Partition function of an Ising spin glass on a 3×5 square grid

Spins σ = ±1 on sites a to o have H = −ΣJσσ′ over 22 bonds.
J = 1: ab, af, ch, di, ej, fk, hm, ij, jo, lm, mn
J = −1: bc, bg, cd, de, fg, gh, gl, hi, in, kl, no
Bound ln Z at kT = 1.

Bounds are rounded outwards (lower ones down, upper ones up), and the gaps between them come from the printed numbers.

As a trial state, keep only the tree ab, af, cd, ch, de, fg, gh, hi, hm, in, jo, kl, lm, no. Correlations multiply along it, with t = tanh(1) = 0.7616, so the other bonds' J⟨σσ⟩ are: bc via afgh, −t⁵; bg via af, t³; di via ch, t³; ej via dchino, −t⁷; fk via ghml, −t⁵; gl via hm, t³; ij via no, t³; mn via hi, t³. Gibbs–Bogoliubov adds (5t³ − 2t⁵ − t⁷)/T to 15 ln 2 + 14 ln cosh(1), so ln Z ≥ 18.017. Retuning the tree's correlations gives 18.747, with de moving most, to −0.31.

If a random tree contains each bond with probability ρ, then H is the mean of tree models with couplings J/ρ, and convexity bounds ln Z from above. With the two trees
ab, bg, cd, de, di, fg, fk, gh, hi, hm, ij, jo, lm, mn
ab, af, bc, cd, ch, di, ej, fk, gl, in, jo, kl, mn, no
equally likely, ln Z ≤ 15 ln 2 + 6 ln cosh(1) + 8 ln cosh(2) ≤ 23.600. Over all 30,305 spanning trees, ρ is the effective resistance: 177/319 on ch, hm; 311/551 on gh, hi; about 0.57 on bg, di, gl, in; 321/551 on fg, ij; about 0.67 on bc, cd, lm, mn; about 0.70 on ab, af, de, ej, fk, jo, kl, no. The unrounded values give 23.313.

Any n sites can hold Σρ ≤ n − 1, and within that limit the best ρ evens out |J|/ρ. The densest part is the whole graph, with Σ|J| = 22 for 14 tree bonds. So ln Z ≤ 15 ln 2 + 14 ln cosh(11/7) ≤ 23.285, whatever the signs.

Splitting Z by the relative signs of some spins merges them into one, which feels the sum of their fields. Each line bounds one branch's ln Z with its own best ρ, after any constant ΣJσσ′/T among the merged spins.
b = h: field a − 2g − i + m; 14 ln 2 + ln cosh(2) + 5 ln cosh(8/5) + 6 ln cosh(3/2) + ln cosh(1) ≤ 21.330
b = −h: field a − 2c + i − m; 14 ln 2 + ln cosh(2) + 7 ln cosh(11/7) + 5 ln cosh(7/5) ≤ 21.303
b = h = n: field a − 2g − 2i + 2m − o; 13 ln 2 + 4 ln cosh(2) + 3 ln cosh(5/3) + 4 ln cosh(3/2) + ln cosh(1) ≤ 21.1922
b = h = −n: field a − 2g + o; 13 ln 2 + ln cosh(2) + 4 ln cosh(3/2) + 3 ln cosh(4/3) + 4 ln cosh(1) ≤ 17.6149
b = −h = n: field a − 2c − o; 13 ln 2 + ln cosh(2) + 5 ln cosh(7/5) + 3 ln cosh(4/3) + 3 ln cosh(1) ≤ 17.5888
b = −h = −n: field a − 2c + 2i − 2m + o; 13 ln 2 + 4 ln cosh(2) + 3 ln cosh(5/3) + 5 ln cosh(7/5) ≤ 21.1661
The table sums Z over these branches and those of further splits, giving each its own retuned tree for the lower bound. The spins are picked greedily for the upper bound, in an untimed search. Gaps are relative to ln Z − 15 ln 2, which by enumeration is 9.181.
spins merged | ln Z ≥ | ln Z ≤ | gap | time
bh | 19.100 | 22.010 | 32% | 0.1 s
bhn | 19.119 | 21.900 | 30% | 0.2 s
bhnj | 19.205 | 21.852 | 29% | 0.4 s
bhnjd | 19.354 | 20.795 | 16% | 0.6 s
bhnjdc | 19.354 | 20.795 | 16% | 1 s
bhnjdce | 19.354 | 20.795 | 16% | 2 s
bhnjdcei | 19.354 | 20.795 | 16% | 4 s

Of eight rings of 4 bonds, bchg, deji and fglk are frustrated. Enumeration gives the levels −16 (×20), −14 (×74), −12 (×204), −10 (×590), … and ln Z = 19.578. Bethe's choice ρ = 1 gives 19.940. At other temperatures, without branching, ln Z is bounded as follows.
T | tree ≥ | exact | reweighted ≤
4 | 10.85 | 11.08 | 11.46
2 | 12.42 | 13.08 | 14.34
1/2 | 34.17 | 35.06 | 44.72
1/4 | 66.08 | 67.00 | 88.70